Temple's bound for H₆⁵⁺ as a piece of the face-centred cubic lattice

Nuclei 1–6, each of charge 1, are fixed at (0,0,1), (0,1,0), (0,2,1), (1,0,2), (1,2,2) and (2,1,2), in units of 4/√2. An electron in ℝ³, at distances r₁, …, r₆ from them, has H = −½Δ − 1/r₁ − … − 1/r₆ in atomic units. We enclose its ground energy E from a trial function's mean ⟨H⟩ and variance σ².

Bounds are rounded outwards (lower ones down, upper ones up), and gaps come from the printed numbers. Each basis's ⟨H⟩ and Eckart's numerator are rounded up, and ρ and Eckart's denominator down.

The point group C₂v makes the sites within {1,3,4,5} and {2,6} equivalent. The distances, which the sums use unrounded, are
site | to 1 | to 2 | to 3 | to 4 | to 5 | to 6 | others' charge/distance, summed | ⟨H⟩ in its 1s orbital
1 | 0 | 4 | 5.66 | 4 | 6.93 | 6.93 | 0.965 | −1.46
2 | 4 | 0 | 4 | 6.93 | 6.93 | 8 | 0.914 | −1.41

The ground state has no node, so the group leaves it unchanged, and all trial functions below are invariant too. If ρ is at most the next level of that symmetry, then ⟨(H−E)(H−ρ)⟩ ≥ 0, so E ≥ ⟨H⟩ − σ²/(ρ − ⟨H⟩) once ⟨H⟩ < ρ. Birman–Schwinger with N Sturmian shells on each of the 6 sites and a bounded tail certifies these floors under the first three such levels:
N | lowest | second | third | time
2 | −3.56 | −3.56 | −2.38 | 30 ms
4 | −2.04 | −2.02 | −1.42 | 40 ms
6 | −1.68 | −1.59 | −1.25 | 90 ms
8 | −1.61 | −1.46 | −1.19 | 0.2 s
12 | −1.59 | −1.41 | −1.17 | 2.4 s
13 | −1.581 | −1.402 | −1.166 | 3.7 s
So take ρ = −1.41.

As a first trial function u, add up
e^(−0.06rᵢ²) + 10e^(−0.3rᵢ²) + 10e^(−2rᵢ²) for i = 1,3,4,5;
6e^(−0.3rᵢ²) + 6e^(−2rᵢ²) for i = 2,6.
With T = −½Δ and V = T − H, normalized u has ⟨T⟩ = 0.338, ⟨V⟩ = 1.864, ‖Tu‖² = 0.579, 2⟨Tu,Vu⟩ = 2.211 and ⟨V²⟩ = 4.188. So ⟨H⟩ is in [−1.527, −1.526] and σ² = ‖Hu‖² − ⟨H⟩² ≈ 0.579 − 2.211 + 4.188 − 2.330, from unrounded integrals, is at most 0.227, which gives E ≥ −1.527 − 0.227/0.116 ≥ −3.49.

Now give each site Gaussians with exponents 0.015×2.5ʲ, j = 0–31 for s, 1–10 for p, 1–6 for d and 2–4 for f, and keep their combinations of that symmetry; the interval integrals take 17 s. Temple uses the Ritz vector, and Lehmann's bound is Temple's maximized over the basis, which grows in j or in angular momentum, whichever gives the smaller σ². The split is the percentage of σ² within 0.15 of a site, from 0.15 to 1.5, and beyond 1.5 (uncertified).
basis | size | ⟨H⟩ | σ² ≤ | split | Temple | Lehmann | its gap/(−E)
s, j≤3 | 8 | −1.478 | 0.203 | 34/50/16 | −4.47 | −4.26 | 177%
sp, j≤3 | 23 | −1.521 | 0.154 | 37/53/10 | −2.91 | −2.64 | 71%
spd, j≤3 | 47 | −1.528 | 0.151 | 39/52/9 | −2.81 | −2.47 | 60%
spd, j≤6 | 92 | −1.571 | 0.147 | 87/13/<1 | −2.49 | −2.14 | 36%
spd, j≤10 | 120 | −1.573 | 0.0318 | 98/1/1 | −1.77 | −1.74 | 11%
spd, j≤15 | 130 | −1.5732 | 0.00378 | 88/1/11 | −1.597 | −1.596 | 1.4%
spd, j≤20 | 140 | −1.57328 | 0.000805 | 42/6/52 | −1.5783 | −1.5778 | 0.29%
spdf, j≤20 | 173 | −1.57355 | 0.000388 | 87/2/11 | −1.5760 | −1.5759 | 0.15%
spdf, j≤25 | 183 | −1.573550 | 8.64×10⁻⁵ | 40/8/52 | −1.57408 | −1.57403 | 0.031%
spdf, j≤31 | 195 | −1.573550 | 5.47×10⁻⁵ | 5/13/82 | −1.57389 | −1.57384 | 0.018%
In the last row Temple's bound is 5.47×10⁻⁵/0.164 ≈ 0.00033 under ⟨H⟩, and beats the Sturmian floor −1.581.

Raising the top exponent from 143 to 13970 divides σ² by 8.4 and lifts Temple's bound by 0.17, while the unrounded ⟨H⟩ moves by 8×10⁻⁶. A missing cusp costs variance in proportion to (charge × ψ)² at the site. The best ψ has |ψ| = 0.21 at {1,3,4,5} and |ψ| = 0.14 at {2,6}, which, counting every site, predicts shares of 82% and 18%; within 0.15 of the sites, the row spd, j≤10 has 83% and 17%.

Leaving out some of the 195 functions moves the two unrounded bounds as follows:
left out | ⟨H⟩ rises by | Lehmann falls by
j>10 | 8.3×10⁻⁶ | 0.16
exponents up to 0.0375 | 3.0×10⁻⁶ | 2.3×10⁻⁵
p | 0.0043 | 0.036
d | 0.0018 | 0.0098
f | 0.00027 | 0.0018
those on {1,3,4,5} | 0.070 | 0.11
those on {2,6} | 0.0096 | 0.0059

The second level's floor from N = 6, −1.59, is under E itself and can't serve as ρ. With ρ = −1.46 from N = 8, Temple's last gap would be 0.00048 in place of 0.00033. Ignoring symmetry, ρ couldn't exceed the first excited level, about −1.5045 (uncertified), which would widen the gap at least 2.3-fold. Lehmann's method with two levels under ρ = −1.17 gives E ≥ −1.57366. Its floor for the second level of this symmetry, with the second Ritz value, puts that level in [−1.38837, −1.38822], which is [0.18518, 0.18544] above E. By Eckart's inequality, at most (⟨H⟩ − E)/(ρ − E) ≤ 0.00011/0.163 ≤ 0.00068 of the last Ritz vector's squared norm lies outside the true state. Altogether −1.57366 ≤ E ≤ −1.57355.